A hexagon in the magnetic field B = 1.2

The vertices are (0, 0), (2, 0), (6, 2), (4, 5), (1, 5) and (0, 2). Bound the lowest eigenvalue λ₁ of the continuum (−i∇ − A)², with curl A = B and hard walls.

Bounds, including that on |A|, are rounded outwards (lower ones down, upper ones up). Percentages come from the printed bounds.

The flux is 1.2×21.5/2π = 4.11 quanta. Take A = B(−0.6y + 1.5, 0.4x − 0.8).

corner | A/B | squared
(0, 0) | (1.5, −0.8) | 2.89
(2, 0) | (1.5, 0) | 2.25
(6, 2) | (0.3, 1.6) | 2.65
(4, 5) | (−1.5, 0.8) | 2.89
(1, 5) | (−1.5, −0.4) | 2.41
(0, 2) | (0.3, −0.8) | 0.73

So |A| ≤ 1.7B, and by the triangle inequality no √λₙ moves faster than 1.7 per unit of B. If the bound so carried for level n exceeds Ritz value n − 1, Lehmann–Goerisch restores tight lower bounds below n. Each step thus spends at least one level. At B = 0, where Lehmann–Goerisch starts the chain from Liu's bound on a higher level, 0.92886 ≤ λ₁ ≤ 0.92888. Each row carries one bound to the next field, checks it against the Ritz value below it, and encloses λ₁ there.

at the old B | new B | carried bound | Ritz | λ₁
λ₃₂ ≥ 22.30 | 0.01 | (√22.30 − 0.017)² ≥ 22.13 | λ₃₁ ≤ 21.90 | 0.9288 to 0.9290
λ₂₇ ≥ 19.15 | 0.02 | (√19.15 − 0.017)² ≥ 19.00 | λ₂₆ ≤ 18.32 | 0.9289 to 0.9291
λ₂₅ ≥ 17.75 | 0.03 | (√17.75 − 0.017)² ≥ 17.60 | λ₂₄ ≤ 16.84 | 0.9291 to 0.9292
λ₂₃ ≥ 16.36 | 0.04 | (√16.36 − 0.017)² ≥ 16.22 | λ₂₂ ≤ 15.95 | 0.9294 to 0.9295
λ₂₂ ≥ 15.66 | 0.05 | (√15.66 − 0.017)² ≥ 15.52 | λ₂₁ ≤ 15.11 | 0.9297 to 0.9298
λ₂₀ ≥ 14.47 | 0.08 | (√14.47 − 0.051)² ≥ 14.08 | λ₁₉ ≤ 13.88 | 0.9310 to 0.9311
λ₁₉ ≥ 13.76 | 0.11 | (√13.76 − 0.051)² ≥ 13.38 | λ₁₈ ≤ 13.16 | 0.9329 to 0.9330
λ₁₈ ≥ 13.03 | 0.15 | (√13.03 − 0.068)² ≥ 12.54 | λ₁₇ ≤ 12.32 | 0.9364 to 0.9366
λ₁₇ ≥ 12.23 | 0.16 | (√12.23 − 0.017)² ≥ 12.11 | λ₁₆ ≤ 11.90 | 0.9375 to 0.9376
λ₁₆ ≥ 11.80 | 0.18 | (√11.80 − 0.034)² ≥ 11.56 | λ₁₅ ≤ 11.37 | 0.9398 to 0.9399
λ₁₅ ≥ 11.26 | 0.24 | (√11.26 − 0.102)² ≥ 10.58 | λ₁₄ ≤ 10.43 | 0.9483 to 0.9484
λ₁₄ ≥ 10.37 | 0.27 | (√10.37 − 0.051)² ≥ 10.04 | λ₁₃ ≤ 9.878 | 0.9534 to 0.9536
λ₁₃ ≥ 9.842 | 0.33 | (√9.842 − 0.102)² ≥ 9.212 | λ₁₂ ≤ 9.116 | 0.9655 to 0.9656
λ₁₂ ≥ 9.061 | 0.39 | (√9.061 − 0.102)² ≥ 8.457 | λ₁₁ ≤ 8.368 | 0.9800 to 0.9801
λ₁₁ ≥ 8.341 | 0.43 | (√8.341 − 0.068)² ≥ 7.952 | λ₁₀ ≤ 7.852 | 0.9909 to 0.9910
λ₁₀ ≥ 7.815 | 0.49 | (√7.815 − 0.102)² ≥ 7.255 | λ₉ ≤ 7.223 | 1.009 to 1.010
λ₉ ≥ 7.163 | 0.58 | (√7.163 − 0.153)² ≥ 6.367 | λ₈ ≤ 6.270 | 1.040 to 1.041
λ₈ ≥ 6.257 | 0.66 | (√6.257 − 0.136)² ≥ 5.595 | λ₇ ≤ 5.571 | 1.073 to 1.074
λ₇ ≥ 5.549 | 0.69 | (√5.549 − 0.051)² ≥ 5.311 | λ₆ ≤ 5.223 | 1.086 to 1.087
λ₆ ≥ 5.209 | 0.85 | (√5.209 − 0.272)² ≥ 4.041 | λ₅ ≤ 3.967 | 1.164 to 1.165
λ₅ ≥ 3.960 | 0.88 | (√3.960 − 0.051)² ≥ 3.759 | λ₄ ≤ 3.731 | 1.180 to 1.181
λ₄ ≥ 3.721 | 1.05 | (√3.721 − 0.289)² ≥ 2.689 | λ₃ ≤ 2.651 | 1.281 to 1.282
λ₃ ≥ 2.645 | 1.2 | (√2.645 − 0.255)² ≥ 1.880 | λ₂ ≤ 1.844 | 1.38108 to 1.38113

After 23 steps with 511 quintic functions (5.2 s), 1.38108 ≤ λ₁ ≤ 1.38113, a width of 0.011% of the magnetic shift, which is about 1.38113 − 0.92886 = 0.45227. Also 1.841 ≤ λ₂ ≤ 1.844. The Landau bound λ₁ ≥ B reaches 87% of λ₁, and the diamagnetic bound, which is the field-free 0.92886, reaches 67%. Uncertified, the field-free state has the position covariance C ≈ [0.762, 0.116; 0.116, 0.681], so its shift B² det C/tr C ≈ 0.504 in the best linear gauge is 1.11 times the true one.